Cutting [5]radialene into fragments: lower bounds in the Hubbard model

The molecule is C₁₀H₁₀, with the SMILES C=C1C(=C)C(=C)C(=C)C1=C. Its 10 carbons, numbered in that order, have one π orbital each, and the 10 bonds are 1–2–3–4, 5–6, 7–8, 9–10, 2–9, 3–5, 5–7 and 7–9. The Hamiltonian is H = −t Σ hᵢⱼ + U Σ nᵢ↑nᵢ↓, where hᵢⱼ = Σσ (c†ᵢσ cⱼσ + h.c.) hops along a bond. Here t = 1 and U = 4, so energies are in units of t.

We bound E₀, the lowest energy of this finite lattice model with 10 π electrons, using interacting pieces of at most six atoms.

Bounds are rounded outwards (lower ones down, upper ones up, after a tiny safety margin that can shift even round values), unless marked “about”. Gaps and percentages come from the printed numbers.

From above, the best determinant found, which breaks spin symmetry with |n↑ − n↓| up to 0.88, gives −4.267 and a Lanczos vector of spin 0 over 63,504 determinants gives E₀ ≤ −5.585, with a hopping energy of −9.37. For a lower bound, put xᵢ = nᵢ − 1 and qᵢ = xᵢ²/2. Since Σxᵢ = 0, the on-site terms equal 4Σqᵢ, and any multiple μΣxᵢ can be subtracted. If H is cut into pieces, E₀ is at least the sum of their lowest eigenvalues, each taken over all electron numbers N and spins S (Anderson's bound).

Start with the pentagons with linking pieces. A linking piece is a bond that those rings miss, with its neighbours if that makes at most six. Each term is shared equally among those of the six pieces that contain it. Here μ = 0. Like pieces share a row.

piece | how many | N, S | energy ≥
−h₁₂ − (1/3)(h₂₃ + h₂₉) + 4q₁ + q₂ + q₃ + q₉ | 5 | 4, 1 | −1.267
−(1/3)(h₂₃ + h₂₉ + h₃₅ + h₅₇ + h₇₉) + q₂ + q₃ + q₅ + q₇ + q₉ | 1 | 6, 0 | −1.057

So E₀ ≥ −5×1.267 − 1.057 = −7.392. The pieces' ground states disagree: ⟨h₂₃⟩ is 0.52 in {1, 2, 3, 9} but 1.19 in {2, 3, 5, 7, 9} (the symmetry-averaged trial state has 0.63), and ⟨q₂⟩ is 0.026 in {2, 3, 4, 5} but 0.186 in {2, 3, 5, 7, 9} (the trial state has 0.116). Moving a little of a term to the piece where it contributes the higher energy raises the sum.

The next table tunes the shares, then adds a free-electron piece that spans the whole graph (its minimum is −Σ|one-electron levels|), and then lets overlapping pieces trade terms Sᵢ·Sⱼ, xᵢxⱼ and longer hops that cancel in the sum. Each entry has its own tuned μ. A piece that lies inside a larger one is dropped.

pieces | how many | atoms in each | equal | tuned | free piece | trades | gap/hopping energy | seconds
bonds | 10 | 2 | −12.560 | −12.361 | −9.385 | −9.385 | 41% | 0.4
stars (an atom and its neighbours) | 5 | 4 | −7.041 | −5.946 | −5.946 | −5.946 | 3.9% | 0.8
connected triples | 15 | 3 | −8.484 | −7.697 | −7.518 | −7.481 | 20% | 0.7
pentagons with linking pieces | 6 | 4–5 | −7.378 | −5.946 | −5.946 | −5.908 | 3.4% | 3.3
connected sets of four | 25 | 4 | −8.394 | −5.946 | −5.946 | −5.920 | 3.6% | 3.4
bonds with all their neighbours | 5 | 6 | −6.708 | −5.793 | −5.793 | −5.640 | 0.59% | 6.5

For the bonds with all their neighbours, the three steps remove 81%, 0% and 14% of the equal shares' gap. Without the free piece, the tuned bonds do worse than simply dropping U, which gives about −12.16.

Here is a whole certificate on the bonds with all their neighbours, with the shares from the column “trades” rounded. Here μ = 0.01. Copies are images under the symmetries of H. A piece's slack is its mean in the symmetry-averaged trial state less its bound.

piece | copies | N, S | energy ≥ | slack
−0.5(h₁₂ + h₃₄) − 0.44h₂₃ + 0.01(h₂₅ + h₃₉) − 0.28(h₂₉ + h₃₅) − 0.02h₅₉ + 2(q₁ + q₄) + 1.98(q₂ + q₃) + 0.02(q₅ + q₉) + 0.21(x₁x₃ + x₂x₄) − 0.21(x₁x₉ + x₄x₅) + 0.3x₂x₃ − 0.15(x₂x₉ + x₃x₅) − 0.13(S₁·S₃ + S₂·S₄) + 0.13(S₁·S₉ + S₄·S₅) − 0.1S₂·S₃ + 0.01(S₂·S₅ + S₃·S₉) + 0.05(S₂·S₉ + S₃·S₅) − 0.02S₅·S₉ | 5 | 6, 0 | −1.144 | 0.027
−0.01(x₁ + x₂ + x₃ + x₄ + x₅ + x₆ + x₇ + x₈ + x₉ + x₁₀) | 1 | free | −0.101 | 0.101

So E₀ ≥ −5×1.144 − 0.101 = −5.821. The slacks of all copies add up to 0.236, which is this certificate's gap, and 57% of that lies in the piece on {1, 2, 3, 4, 5, 9} and its images. The best entry in the table of all the cuts gives −5.640 ≤ E₀ ≤ −5.585.